Sum-rule bounds on the polarizability of MgF⁺

MgF⁺ has a bond of 1.71 Å, with z pointing from Mg to F. Ĥ is the Coulomb Hamiltonian of 8 electrons (12 more are frozen) in 8 orbitals: 5σ² 6σ² 2π⁴ of Hartree–Fock (RHF) in aug-cc-pVDZ, and the 4 virtual combinations spanning their coupled response to an electric field along z. Its rounded integrals define a finite-basis problem, not the continuum one. Energies are in Eh, with totals counted from E(RHF) = −298.833 Eh. The Fock levels are 5σ −1.665 (92% on F), 6σ −0.780 (96% on F), 2π −0.752 (97% on F), v₁ −0.153 (94% on Mg), v₂ 0.180 and v₃ 0.778. Percentages are uncertified weights of orbitals on atoms and, below, of vectors in excitations i → a of the RHF determinant (only the largest are listed).

ψ is the lowest of 492 ¹A₁ states (in C₂v). An excited state n, at ω above it, has strength s = |⟨n|Z|ψ⟩|², where Z sums the electrons' coordinates. Bound α_zz = 2Σs/ω in atomic units, from the sums m_k = Σsωᵏ, which are expectation values in ψ, and a sharp floor under ω. Bounds are rounded outwards. Widths are taken from the printed bounds; other table entries, intermediate steps and diagnostics use unrounded values.

Z takes ψ into 491 excited ¹A₁ states, as 47% 2π → v₂ and 45% 6σ → v₁. The lowest (94% 6σ → v₁) has ω ≥ Δ = 0.330. Both ψ and Δ come from an untimed diagonalization, and are then verified. The sums are m₀ = 2.37700, m₁ = 1.27648, m₂ = 0.887234 and m₃ = 0.903038. Putting every ω at Δ gives Unsöld's α_zz ≤ 2m₀/Δ = 4.7540/0.330 ≈ 14.5. The mean is a₁ = m₁/m₀ = 0.53701, so by convexity α_zz ≥ 4.7540/0.53701 ≈ 8.85. With the variance b₁² = m₂/m₀ − a₁² ≈ 0.08487, the worst case is a 2×2 matrix with elements a₁, b₁ and a* that has one level at Δ. That needs a* = 0.330 + 0.08487/(0.53701 − 0.330) ≈ 0.7400, so α_zz ≤ 4.7540/(0.53701 − 0.08487/0.7400) ≈ 11.26. From m₃ the true element is a₂ ≈ 1.577, and 4.7540/(0.53701 − 0.08487/1.577) ≈ 9.83 is a lower bound again. In general the sums through m_2k fix k Lanczos steps, and α_zz = 2m₀/(a₁ − b₁²/(a₂ − b₂²/…)). As the derivatives of 1/ω alternate in sign, this is too low when cut off after a_k (Gauss), and too high when closed by the a* that puts a pole at Δ (Radau):
k | a_k | b_k | a* | α_zz ≥ | ≤ | width/middle
1 | 0.5370 | 0.2913 | 0.7400 | 8.85 | 11.26 | 24%
2 | 1.577 | 0.7865 | 1.069 | 9.83 | 10.52 | 6.8%
3 | 1.760 | 1.214 | 2.464 | 10.16 | 10.44 | 2.7%
4 | 2.987 | 1.214 | 3.146 | 10.355 | 10.421 | 0.64%
5 | 4.237 | 1.708 | 3.001 | 10.399 | 10.418 | 0.18%
6 | 4.352 | 2.189 | 3.877 | 10.4103 | 10.4162 | 0.057%
7 | 5.313 | 2.622 | 5.117 | 10.4140 | 10.4160 | 0.019%

The 7 steps take 2 ms. At k = 2, Gauss puts the rounded strengths 2.225 at 0.461 and 0.152 at 1.653, and Radau 1.144 at 0.330, 1.184 at 0.669 and 0.049 at 2.184. The uncertified spectrum's main lines are 1.03 at 0.330 (94% 6σ → v₁), 1.25 at 0.614 (95% 2π → v₂) and 0.0467 at 1.893 (58% 6σ 2π → v₂ v₃). Radau's pole at Δ gives 66% of its bound, and the real level 60% of α_zz. The upper side has 15% of the unrounded slack. The oscillator strengths sum to 2m₁ = 2.55, against 8 active electrons.

For comparison, coupled Hartree–Fock with all electrons and all of aug-cc-pVDZ gives α_zz = 8.20 (uncertified). At a frequency ν < 0.330, 2/ω becomes 1/(ω − ν) + 1/(ω + ν). At k = 7, the ν² coefficient of α_zz lies in [67.75, 67.95], and α_zz(ν) in:
ν | k = 1 | k = 2 | k = 7
0.099 | [9.16, 12.23] | [10.30, 11.29] | [11.1356, 11.1401]
0.2 | [10.2, 16.9] | [12.0, 14.9] | [14.479, 14.511]
0.3 | [12.8, 57.1] | [16.9, 44.5] | [39.8, 41.3]

Changing Mg–F from 1.71 Å, with new orbitals:
Mg–F | Δ | m₀ | a₁ | b₁ | α_zz at k = 1 | at k = 7
1.50 Å | 0.400 | 2.083 | 0.6282 | 0.293 | [6.63, 8.06] | [7.47080, 7.47137]
2.00 Å | 0.238 | 2.994 | 0.4251 | 0.351 | [14.0, 20.9] | [19.643, 19.658]
2.30 Å | 0.156 | 4.271 | 0.2472 | 0.306 | [34.5, 50.9] | [50.322, 50.341]
2.70 Å | 0.093 | 7.238 | 0.1465 | 0.238 | [98.8, 148.8] | [147.24, 147.43]

So α_zz rises at each step from 1.50 Å to 2.70 Å.